The total spin of the ground state of a Heisenberg magnet on a tree of seven sites

Site i has spin sᵢ and spin vector Sᵢ (ħ = 1). How large can the total spin of a ground state be, and how much does a larger spin cost?
  (a) H = S₁·S₂ + S₂·S₃ + S₃·S₄ + S₃·S₅ + S₃·S₆ + S₆·S₇, with all spins 1/2
  (b) H = S₁·S₂ + S₂·S₃ + S₃·S₄ + S₃·S₅ + S₃·S₆ + S₆·S₇, with spin 1 on sites 1, 2, 3, 6 and 7; 1/2 on sites 4 and 5
  (c) H = 3S₁·S₂ + 3S₂·S₃ + 2S₃·S₄ + 2S₃·S₅ + 3S₃·S₆ + 3S₆·S₇, with all spins 1/2

Bounds are rounded outwards (lower ones down, upper ones up). Percentages come from the rounded numbers as printed.

(a) First take 2a + 2b + c − d, where a = (1,2)(3,4)(6,7), b = (1,2)(3,5)(6,7), c = (1,2)(3,6)(4,7), d = (1,4)(2,3)(6,7) are products of singlets (↑↓ − ↓↑)/√2, with the free spin up. Between two of them, Sᵢ·Sⱼ is −3/4 or 3/4 times the overlap if their bonds link i to j in an odd or even number of steps, and otherwise 0. So
  ⟨a|H|a⟩ = (3/4)(−1 − 1 − 1) = −9/4
  ⟨a|b⟩ = 1/2, ⟨a|H|b⟩ = (3/8)(−1 − 1 − 1 − 1) = −3/2
  ⟨a|c⟩ = 1/2, ⟨a|H|c⟩ = (3/8)(−1 − 1 − 1 − 1) = −3/2
  ⟨a|d⟩ = −1/2, ⟨a|H|d⟩ = (−3/8)(−1 − 1 − 1 − 1) = 3/2
  ⟨b|H|b⟩ = (3/4)(−1 − 1 − 1) = −9/4
  ⟨b|c⟩ = 1/4, ⟨b|H|c⟩ = (3/16)(−1 − 1 − 1 − 1 − 1) = −15/16
  ⟨b|d⟩ = −1/4, ⟨b|H|d⟩ = (−3/16)(−1 − 1 − 1 − 1 − 1) = 15/16
  ⟨c|H|c⟩ = (3/4)(−1 − 1) = −3/2
  ⟨c|d⟩ = −1/4, ⟨c|H|d⟩ = (−3/16)(−1 − 1 − 1 − 1 − 1) = 15/16
  ⟨d|H|d⟩ = (3/4)(−1 − 1) = −3/2
and ⟨H⟩ = [4·(−9/4) + 8·(−3/2) + 4·(−3/2) − 4·(3/2) + 4·(−9/4) + 4·(−15/16) − 4·(15/16) − 3/2 − 2·(15/16) − 3/2]/[4 + 8·(1/2) + 4·(1/2) − 4·(−1/2) + 4 + 4·(1/4) − 4·(−1/4) + 1 − 2·(−1/4) + 1] = −435/164 ≤ −2.6524.

If the spins of two groups of sites add up to p ≥ q, the scalar product of their spin vectors is at least −q(p + 1). Two groups of sites whose spins add up to p and q have, at total spin S, a scalar product of at least [S(S+1) − p(p+1) − q(q+1)]/2. When a block's field μ equals one of its allowed values of S, S(S+1)/2 − μS is least there. A multiplet of spin 3/2 or more has a member with Σᵢ Sᵢᶻ ≥ 3/2. On it, write H as the sum of the left sides in
  S₁·S₂ − (S₁ + S₂)ᶻ ≥ (2 − 2·(3/4))/2 − 1 = −3/4
  S₆·S₇ − (S₆ + S₇)ᶻ ≥ −3/4
  (2/3)S₃·(S₂ + S₆) ≥ −(2/3)·(1/2)·2 = −2/3
  (2/3)[S₃·(S₄ + S₅) − (3/2)(S₃ + S₄ + S₅)ᶻ] ≥ (2/3)[(15/4 − 3/4 − 2)/2 − 9/4] = −7/6
  (1/3)S₃·(S₂ + S₄ + S₅ + S₆) ≥ −(1/3)·(1/2)·3 = −1/2
  Σᵢ Sᵢᶻ ≥ 3/2
The shared terms add up: −1 + 1 = 0 for S₁ᶻ, S₂ᶻ, S₆ᶻ, S₇ᶻ; 2/3 + 1/3 = 1 for S₂·S₃, S₃·S₆, S₃·S₄, S₃·S₅; −(2/3)·(3/2) + 1 = 0 for S₃ᶻ, S₄ᶻ, S₅ᶻ. So its energy is at least −7/3 ≥ −2.3334.

Every ground state therefore has spin 1/2, and reaching spin 3/2 costs at least −7/3 + 435/164 = 157/492 ≥ 0.3191. Numerically (uncertified) the two energies are −2.704 and −2.017, so that is 46% of the true cost.

(b) First take the state with
  S₂ + S₄ + S₅ (spin 2) and S₁ + S₃ (spin 2) coupled to spin 0, with scalar product −6
  the singlet S₆·S₇ = −2
In a group of sites at its largest spin p, Sᵢ acts as sᵢ/p times the group's spin, and an inner bond gives sᵢsⱼ. A bond between separate factors of the state gives ⟨Sᵢᶻ⟩⟨Sⱼᶻ⟩. This gives ⟨H⟩ = −3/2 − 3/2 − 3/4 − 3/4 − 2 = −13/2 = −6.5.

A multiplet of spin 3 or more has a member with Σᵢ Sᵢᶻ ≥ 3. On it, write H as the sum of the left sides in
  S₁·S₂ − (S₁ + S₂)ᶻ ≥ (2 − 2·2)/2 − 1 = −2
  S₆·S₇ − (S₆ + S₇)ᶻ ≥ −2
  (1/2)S₃·(S₂ + S₆) ≥ −(1/2)·1·3 = −3/2
  (1/2)[S₃·(S₄ + S₅) − 2(S₃ + S₄ + S₅)ᶻ] ≥ (1/2)[(6 − 2·2)/2 − 4] = −3/2
  (1/2)S₃·(S₂ + S₄ + S₅ + S₆) ≥ −(1/2)·1·4 = −2
  Σᵢ Sᵢᶻ ≥ 3
Here −1 + 1 = 0 for S₁ᶻ, S₂ᶻ, S₆ᶻ, S₇ᶻ; 1/2 + 1/2 = 1 for S₂·S₃, S₃·S₆, S₃·S₄, S₃·S₅; −(1/2)·2 + 1 = 0 for S₃ᶻ, S₄ᶻ, S₅ᶻ. So its energy is at least −6.

Every ground state therefore has spin at most 2, and reaching spin 3 costs at least −6 + 13/2 = 1/2 = 0.5. Numerically the two energies are −7.248 and −4.541, so that is 18% of the true cost.

(c) First take 3a + 3b + 2c − 2d, where a = (1,2)(3,4)(6,7), b = (1,2)(3,5)(6,7), c = (1,2)(3,6)(4,7), d = (1,4)(2,3)(6,7). Between two of them, Sᵢ·Sⱼ is −3/4 or 3/4 times the overlap if their bonds link i to j in an odd or even number of steps, and otherwise 0. So
  ⟨a|H|a⟩ = (3/4)(−3 − 2 − 3) = −6
  ⟨a|b⟩ = 1/2, ⟨a|H|b⟩ = (3/8)(−3 − 2 − 2 − 3) = −15/4
  ⟨a|c⟩ = 1/2, ⟨a|H|c⟩ = (3/8)(−3 − 2 − 3 − 3) = −33/8
  ⟨a|d⟩ = −1/2, ⟨a|H|d⟩ = (−3/8)(−3 − 3 − 2 − 3) = 33/8
  ⟨b|H|b⟩ = (3/4)(−3 − 2 − 3) = −6
  ⟨b|c⟩ = 1/4, ⟨b|H|c⟩ = (3/16)(−3 − 2 − 2 − 3 − 3) = −39/16
  ⟨b|d⟩ = −1/4, ⟨b|H|d⟩ = (−3/16)(−3 − 3 − 2 − 2 − 3) = 39/16
  ⟨c|H|c⟩ = (3/4)(−3 − 3) = −9/2
  ⟨c|d⟩ = −1/4, ⟨c|H|d⟩ = (−3/16)(−3 − 3 − 2 − 3 − 3) = 21/8
  ⟨d|H|d⟩ = (3/4)(−3 − 3) = −9/2
and ⟨H⟩ = [9·(−6) + 18·(−15/4) + 12·(−33/8) − 12·(33/8) + 9·(−6) + 12·(−39/16) − 12·(39/16) + 4·(−9/2) − 8·(21/8) + 4·(−9/2)]/[9 + 18·(1/2) + 12·(1/2) − 12·(−1/2) + 9 + 12·(1/4) − 12·(−1/4) + 4 − 8·(−1/4) + 4] = −78/11 ≤ −7.0909.

A multiplet of spin 3/2 or more has a member with Σᵢ Sᵢᶻ ≥ 3/2. On it, write H as the sum of the left sides in
  3[S₁·S₂ − (S₁ + S₂)ᶻ] ≥ 3[(2 − 2·(3/4))/2 − 1] = −9/4
  3[S₆·S₇ − (S₆ + S₇)ᶻ] ≥ −9/4
  3S₃·(S₂ + S₆) ≥ −3·(1/2)·2 = −3
  2[S₃·(S₄ + S₅) − (3/2)(S₃ + S₄ + S₅)ᶻ] ≥ 2[(15/4 − 3/4 − 2)/2 − 9/4] = −7/2
  3Σᵢ Sᵢᶻ ≥ 9/2
Here −3 + 3 = 0 for S₁ᶻ, S₂ᶻ, S₆ᶻ, S₇ᶻ; −2·(3/2) + 3 = 0 for S₃ᶻ, S₄ᶻ, S₅ᶻ. So its energy is at least −13/2 = −6.5.

Every ground state therefore has spin 1/2, and reaching spin 3/2 costs at least −13/2 + 78/11 = 13/22 ≥ 0.5909. Numerically the two energies are −7.243 and −5.647, so that is 37% of the true cost.